Josephson array at offset charge 1/2 on the stacked honeycomb lattice: moment bootstrap

On the infinite stacked honeycomb lattice (honeycomb layers directly above one another), each site has a phase θ and an integer charge n = −i∂/∂θ. A site has 3 in-plane bonds and 2 interlayer bonds. With ν = n − 1/2 and θ_ij = θ_i − θ_j,
H = ½ Σ ν_i² − 0.2 Σ_in-plane cos θ_ij − 0.4 Σ_interlayer cos θ_ij.
Bound the ground-state energy per site, e.

Bounds and proved ranges are rounded outwards (lower ends down, upper ends up). Gaps come from the rounded bounds.

A first lower bound is an uncertainty relation. Let C + iS = 0.2 Σ_in-plane exp i(θ − θ_j) + 0.4 Σ_interlayer exp i(θ − θ_j) around a site, so that C² + S² ≤ 1.96. For A = ν − i(1/2)S, A†A ≥ 0 reads ν² ≥ ½C − ¼S². A site's energy is at least ½ν² − ½C ≥ (1/8)C² − ¼C − 0.245, so e ≥ −0.37. Using instead ν² ≥ 1/4 and C ≤ 1.4 gives −0.575.

Trial states give the upper bounds −0.1695 from a mean-field product with ⟨n⟩ = 0.50 and |⟨exp iθ⟩| = 0.74; −0.1776 from a product of clusters of 4 sites.

The bootstrap works with the moments of a large periodic lattice's ground state, which stays a ground state when averaged over the space group, complex conjugation, the global phase and (θ, ν) → (−θ, −ν). Let 1 be a neighbour of site 0 across an in-plane bond and 2 be a neighbour across an interlayer bond, with a prime for another such neighbour, and average over the choices. Products are Weyl-ordered. Then
e = ½⟨ν²⟩ − 0.3⟨cos(θ₀ − θ₁)⟩ − 0.4⟨cos(θ₀ − θ₂)⟩.
Minimizing this under constraints that the ground state obeys gives a lower bound. For any operators O, the matrix ⟨O†O′⟩ is positive (positivity), and ⟨[H, O]⟩ = 0 (stationarity). As no O can lower the energy, the matrix G(O, O′) = ½⟨O†[H, O′] + O′†[H, O]⟩ is positive too (stability). For example,
⟨[H, ν₀ exp i(θ₀ − θ₁)]⟩ = −0.1 − 0.2⟨cos(θ₁ − θ₁′)⟩ − 0.4⟨cos(θ₁ − θ₂)⟩ − ⟨ν₀ν₁ cos(θ₀ − θ₁)⟩ + ⟨ν₀² cos(θ₀ − θ₁)⟩ + 0.1⟨cos(2θ₀ − 2θ₁)⟩ + 0.2⟨cos(2θ₀ − θ₁ − θ₁′)⟩ + 0.4⟨cos(2θ₀ − θ₁ − θ₂)⟩ = 0
⟨[H, ν₀ exp i(θ₀ − θ₂)]⟩ = −0.2 − 0.3⟨cos(θ₁ − θ₂)⟩ − 0.2⟨cos(θ₂ − θ₂′)⟩ − ⟨ν₀ν₂ cos(θ₀ − θ₂)⟩ + ⟨ν₀² cos(θ₀ − θ₂)⟩ + 0.2⟨cos(2θ₀ − 2θ₂)⟩ + 0.3⟨cos(2θ₀ − θ₁ − θ₂)⟩ + 0.2⟨cos(2θ₀ − θ₂ − θ₂′)⟩ = 0
G(ν, ν) = 0.3⟨cos(θ₀ − θ₁)⟩ + 0.4⟨cos(θ₀ − θ₂)⟩
G(exp(iθ), exp(iθ)) = 1/2
G(ν exp(iθ), ν exp(iθ)) = 1/8 + (3/2)⟨ν²⟩ + 0.3⟨cos(θ₀ − θ₁)⟩ + 0.4⟨cos(θ₀ − θ₂)⟩
G(exp(iθ), ν exp(iθ)) = 1/4 + ⟨ν²⟩

The first rung is positivity for the operators 1, ν₀, and ν_j and exp ±iθ_0j for the 5 neighbours j of site 0. Later rungs add stationarity and stability, which grow with the moments in use, and these groups of operators (not counting any that the first rung has):
phases (20 operators): exp iθ within two steps
far (54 operators): ν and exp iθ_ij on bonds with an end within one step
two-step (48 operators): exp iθ_ik for two-step paths ijk that contain site 0
doubles (70 operators): exp 2iθ_ij on bonds at site 0, and exp ±i(θ_ji + θ_jk) for paths ijk that contain site 0
kicks (32 operators): exp iθ_i times 1, ν_i, ν_j or exp iθ_ij on the same bonds
currents (20 operators): ν_i exp ±iθ_ij there
integers: ⟨O†N(N − 1)O′⟩ is positive for phase factors O, as N = n₀ or n₀ + n_j is a whole number
Each dual certificate is checked in interval arithmetic. Its residual is controlled by a priori bounds from ⟨ν²⟩ ≤ 1.7, which holds because e is at most the energy of n = 0.

Each row keeps the earlier constraints. Where there was a choice, the first column shows the gap that each candidate would leave, and the best was taken. Gaps to −0.1776 are relative to the best trial state's gain over the state n = 0, which is 1/8 + 0.1776 = 0.3026.
gap if added | added | moments | largest matrix | e ≥ | gap | seconds (other candidates excluded)
– | first rung | 16 | 17 | −0.3051 | 42% | 0.02
phases 42%, far 38%, two-step 32%, doubles 26%, kicks 22%, currents 22%, integers 42%, stationarity 42%, stability 42% | kicks | 51 | 32 | −0.2438 | 22% | 0.04
phases 20%, far 21%, two-step 21%, doubles 22%, currents 22%, integers 22%, stationarity 21%, stability 21% | phases | 77 | 46 | −0.2370 | 20% | 0.06
far 19%, two-step 19%, doubles 20%, currents 20%, integers 20%, stationarity 19%, stability 20% | stationarity | 77 | 46 | −0.2361 | 19% | 0.08
far 19%, two-step 19%, doubles 19%, currents 19%, integers 19%, stability 19% | far | 136 | 71 | −0.2340 | 19% | 0.2
two-step 18%, doubles 18%, currents 15%, integers 19%, stability 18% | currents | 164 | 91 | −0.2239 | 15% | 0.3
two-step 15%, doubles 14%, integers 14%, stability 14% | integers | 203 | 91 | −0.2191 | 14% | 0.2
two-step 12%, doubles 13%, stability 13% | two-step | 466 | 139 | −0.2149 | 12% | 1
doubles 12%, stability 12% | doubles | 794 | 209 | −0.2128 | 12% | 3
– | stability | 1104 | 209 | −0.2104 | 11% | 10
The last rung has 85 stationarity equations. Its gap is 14% without currents, 13% without far, 12% without doubles, 12% without integers, 12% without stability and still 11% without any one of two-step, stationarity, kicks or phases.

Some optimal moments of the first and last rungs follow. They are uncertified, and quantities at an optimum use their unrounded values. Extremizing a moment on the last rung, with the energy held below the best trial state's, proves a range for it. A dash marks a first-rung moment that isn't in e, or a range that wasn't calculated.
moment | first rung | last rung | proved range
⟨ν²⟩ | 0.27 | 0.42 | 0.35 to 0.54
⟨cos(θ₀ − θ₁)⟩ | 0.62 | 0.58 | 0.42 to 0.63
⟨cos(θ₀ − θ₂)⟩ | 0.63 | 0.61 | 0.49 to 0.65
⟨ν₀ν₁⟩ | – | −0.043 | –
⟨cos(2θ₀ − 2θ₁)⟩ | – | 0.110 | –
At the last optimum, G(exp(iθ), ν exp(iθ))² ≤ G(exp(iθ), exp(iθ)) G(ν exp(iθ), ν exp(iθ)) reads 0.665² ≤ 0.500 × 1.17. In all, −0.2104 ≤ e ≤ −0.1776. Fitted to the last rung's moments, the operator A ≈ ν₀ − 0.24i Σ_in-plane sin θ_0j − 0.34i Σ_interlayer sin θ_0j + 0.037i Σ_in-plane sin 2θ_0j + 0.042i Σ_interlayer sin 2θ_0j has ⟨A†A⟩ = 0.021 before rounding, against 0.42 for its first term alone, so its square is a nearly tight constraint.

With kicks, phases, stationarity, far and currents added, at other Josephson couplings:
factor | e ≥ | trial state's e | ⟨ν²⟩
1/4 | −0.010 | 0.071 | 0.007 to 0.31
1/2 | −0.055 | −0.00009 | 0.02 to 0.38
2 | −0.680 | −0.640 | 0.54 to 0.80
4 | −1.743 | −1.677 | 0.90 to 1.22